Testing seven moments of three boson modes

The a are boson annihilation operators. Does any state have these means?
  (a) ⟨a₁a₃⟩ = −0.5, ⟨a₁†a₁⟩ = 0.22, ⟨a₂a₃²⟩ = 0.6, ⟨a₂†a₂⟩ = 0.82, ⟨a₃†a₃⟩ = 0.38, ⟨a₂†a₃†a₁⟩ = 0.3, ⟨a₂†a₃†a₂a₃⟩ = 0
  (b) ⟨a₁a₃⟩ = 0.7, ⟨a₁†a₁⟩ = 0.76, ⟨a₂a₃²⟩ = 0.3, ⟨a₂†a₂⟩ = 0.46, ⟨a₃†a₃⟩ = 0.28, ⟨a₂†a₃†a₁⟩ = 0.22, ⟨a₂†a₃†a₂a₃⟩ = 0.32
  (c) ⟨a₁a₃⟩ = 0.86, ⟨a₁†a₁⟩ = 1.14, ⟨a₂a₃²⟩ = −0.2, ⟨a₂†a₂⟩ = 0.56, ⟨a₃†a₃⟩ = 0.4, ⟨a₂†a₃†a₁⟩ = 0.72, ⟨a₂†a₃†a₂a₃⟩ = 0.12
  (d) ⟨a₁a₃⟩ = −1, ⟨a₁†a₁⟩ = 0.7, ⟨a₂a₃²⟩ = 1.4, ⟨a₂†a₂⟩ = 0.86, ⟨a₃†a₃⟩ = 1.4, ⟨a₂†a₃†a₁⟩ = 0.6, ⟨a₂†a₃†a₂a₃⟩ = 0.6

(a) For A = x₁·a₁† + x₂·a₃ + x₃·a₂†a₃† with real x, every state has ⟨A†A⟩ = xᵀMx ≥ 0. Here Mᵢⱼ is the real part of ⟨Oᵢ†Oⱼ⟩, for the operators O in A. The given means are real, so the adjoint of each operator has the same mean:
  M₁₁ = 1 + ⟨a₁†a₁⟩; M₁₂ = ⟨a₁a₃⟩; M₁₃ = ⟨a₂†a₃†a₁⟩
  M₂₂ = ⟨a₃†a₃⟩; M₂₃ = ⟨a₂a₃²⟩
  M₃₃ = 1 + ⟨a₂†a₂⟩ + ⟨a₃†a₃⟩ + ⟨a₂†a₃†a₂a₃⟩
With the given numbers, M = [[1.22, −0.5, 0.3], [−0.5, 0.38, 0.6], [0.3, 0.6, 2.2]]. No principal 2 × 2 minor is negative. Completing squares,
  50xᵀMx = (1/19)(−25x₁ + 19x₂ + 30x₃)² + (3/3382)(178x₁ + 345x₃)² − (7645/178)x₃².

The squared forms are independent, so a negative coefficient makes xᵀMx negative for some x, and no state has these means. For example, A = a₁† + 2a₃ − a₂†a₃† demands 2 + 4⟨a₁a₃⟩ + ⟨a₁†a₁⟩ + ⟨a₂†a₂⟩ + 5⟨a₃†a₃⟩ − 2⟨a₂†a₃†a₁⟩ − 4⟨a₂a₃²⟩ + ⟨a₂†a₃†a₂a₃⟩ ≥ 0, but 2 + 4·(−0.5) + 0.22 + 0.82 + 5·0.38 − 2·0.3 − 4·0.6 = −0.06.

(b) With the given numbers, M = [[1.76, 0.7, 0.22], [0.7, 0.28, 0.3], [0.22, 0.3, 2.06]]. Completing squares,
  50xᵀMx = (1/14)(35x₁ + 14x₂ + 15x₃)² + (1/2)(x₁ − 53x₃)² − (9223/7)x₃².

No state has these means: A = 2a₁† − 5a₃ + a₂†a₃† demands 5 − 20⟨a₁a₃⟩ + 4⟨a₁†a₁⟩ + ⟨a₂†a₂⟩ + 26⟨a₃†a₃⟩ + 4⟨a₂†a₃†a₁⟩ − 10⟨a₂a₃²⟩ + ⟨a₂†a₃†a₂a₃⟩ ≥ 0, but 5 − 20·0.7 + 4·0.76 + 0.46 + 26·0.28 + 4·0.22 − 10·0.3 + 0.32 = −0.02.

(c) With the given numbers, M = [[2.14, 0.86, 0.72], [0.86, 0.4, −0.2], [0.72, −0.2, 2.08]]. Completing squares,
  50xᵀMx = (1/20)(43x₁ + 20x₂ − 10x₃)² + (1/396)(115x₁ + 198x₃)² − (9329/495)x₁².

No state has these means: A = 2a₁† − 4a₃ − a₂†a₃† demands 5 − 16⟨a₁a₃⟩ + 4⟨a₁†a₁⟩ + ⟨a₂†a₂⟩ + 17⟨a₃†a₃⟩ − 4⟨a₂†a₃†a₁⟩ + 8⟨a₂a₃²⟩ + ⟨a₂†a₃†a₂a₃⟩ ≥ 0, but 5 − 16·0.86 + 4·1.14 + 0.56 + 17·0.4 − 4·0.72 + 8·(−0.2) + 0.12 = −1.2.

(d) With the given numbers, M = [[1.7, −1, 0.6], [−1, 1.4, 1.4], [0.6, 1.4, 3.86]]. Completing squares,
  50xᵀMx = (10/7)(−5x₁ + 7x₂ + 7x₃)² + (5/483)(69x₁ + 112x₃)² − (473/69)x₃².

No state has these means: A = 3a₁† + 4a₃ − 2a₂†a₃† demands 13 + 24⟨a₁a₃⟩ + 9⟨a₁†a₁⟩ + 4⟨a₂†a₂⟩ + 20⟨a₃†a₃⟩ − 12⟨a₂†a₃†a₁⟩ − 16⟨a₂a₃²⟩ + 4⟨a₂†a₃†a₂a₃⟩ ≥ 0, but 13 + 24·(−1) + 9·0.7 + 4·0.86 + 20·1.4 − 12·0.6 − 16·1.4 + 4·0.6 = −0.46.